Testing the harmonic approximation for a well with an algebraic tail in four dimensions

(a) A particle in four dimensions has H = −∇² + V with V = −36/(1 + r²)^(3/2) (ħ²/2m = 1). E₀ is its lowest energy with angular momentum ℓ = 1. Let C be the estimate of E₀ from the harmonic approximation at the minimum of V. Prove or refute the claim E₀ ≥ C.
(b) As in (a), with V = −60/(1 + r²)^(3/2).

Bounds are rounded outwards (lower ones down, upper ones up), and in the proof C is rounded towards E₀. Gaps and percentages come from the rounded numbers as printed.

(a) Writing ψ = rYf(r), with Y a spherical harmonic, makes f a radial function in 6 dimensions, with ∇²f = f″ + 5f′/r and weight r⁵. Put y = 1/√(1 + r²) ∈ (0, 1], so that y′ = −ry³, r² = 1/y² − 1 and V = −36y³.

V is least at r = 0, where V ≈ −36 + 54r², a 6-dimensional oscillator. So C = −36 + 6√54 = 18√6 − 36 > 8.090.

Take f = φ = y⁶, so that f′/φ = −6ry². Averaging over the normalized φ², ⟨yⁿ⁺²⟩/⟨yⁿ⟩ = (n + 6)/(n + 12) and ⟨y⟩ = 160/231 (a ratio of beta functions), so ⟨y²⟩ = 1/2, ⟨y³⟩ = 160/429 and ⟨y⁴⟩ = 2/7. Then
  kinetic = ⟨36y² − 36y⁴⟩ = 18 − 72/7 = 54/7
  potential = ⟨−36y³⟩ = −1920/143
and E₀ ≤ 54/7 − 1920/143 = −5718/1001 < −5.712. That is less than C, so the claim is false.

A valid lower bound. For real W(r), integrating ‖f′ + Wf‖² by parts gives H = A†A + U, with A = d/dr + W and U = V + div W − W², where div W = W′ + 5W/r. As A†A ≥ 0, E₀ ≥ inf U, and a number lies under U if the difference can be written with no negative term. With W = r(ay + by²), U = −a² + (5a − 2ab)y + (a² − b² + 4b)y² + (2ab + a − 36)y³ + (b² + 2b)y⁴, and inf U is largest near a = 2.43 and b = 2.69. For W = r(97y/40 + 27y²/10),
  div W = 97y/8 + 54y²/5 + 97y³/40 + 27y⁴/5 and W² = 9409/1600 + 2619y/200 + 451y²/320 − 2619y³/200 − 729y⁴/100
  U = −9409/1600 − 97y/100 + 601y²/64 − 512y³/25 + 1269y⁴/100
  U + 149/25 = (y − 3/4)²[(4913/800)(y − 2/17)² + 5239y²/800] + (101/3200 − 19y/640) ≥ 0
so E₀ ≥ −149/25 = −5.96.

So −5.960 ≤ E₀ ≤ −5.712, a gap of 4.2% of the binding energy. Numerically (uncertified) E₀ ≈ −5.8828. On the same scale the lower bound misses it by 1.3%, and the upper by 2.9%. C ≈ 8.0908 lies above the numerical E₀ by 238% of that scale.

(b) Put y = 1/√(1 + r²) ∈ (0, 1], so that y′ = −ry³, r² = 1/y² − 1 and V = −60y³.

V is least at r = 0, where V ≈ −60 + 90r², a 6-dimensional oscillator. So C = −60 + 6√90 = 18√10 − 60 > −3.08.

Take f = φ = y⁸, so that f′/φ = −8ry². Averaging over the normalized φ², ⟨yⁿ⁺²⟩/⟨yⁿ⟩ = (n + 10)/(n + 16) and ⟨y⟩ = 112/143 (a ratio of beta functions), so ⟨y²⟩ = 5/8, ⟨y³⟩ = 112/221 and ⟨y⁴⟩ = 5/12. Then
  kinetic = ⟨64y² − 64y⁴⟩ = 40 − 80/3 = 40/3
  potential = ⟨−60y³⟩ = −6720/221
and E₀ ≤ 40/3 − 6720/221 = −11320/663 < −17.07. That is less than C, so the claim is false.

A valid lower bound. With W = ary², U = (4a − a²)y² − 60y³ + (a² + 2a)y⁴, and inf U is largest near a = 7.93. For W = 8ry²,
  div W = 32y² + 16y⁴ and W² = 64y² − 64y⁴
  U = −32y² − 60y³ + 80y⁴
  U + 37/2 = 37/2 − 32y² − 60y³ + 80y⁴ = 80(y² − 3y/8 − 7/20)² + (51/4)(y − 14/17)² + 9/170 ≥ 0
so E₀ ≥ −37/2 = −18.5.

So −18.50 ≤ E₀ ≤ −17.07, a gap of 8.3% of the binding energy. Numerically (uncertified) E₀ ≈ −17.276. On the same scale the lower bound misses it by 7.1%, and the upper by 1.2%. C ≈ −3.079 lies above the numerical E₀ by 82% of that scale.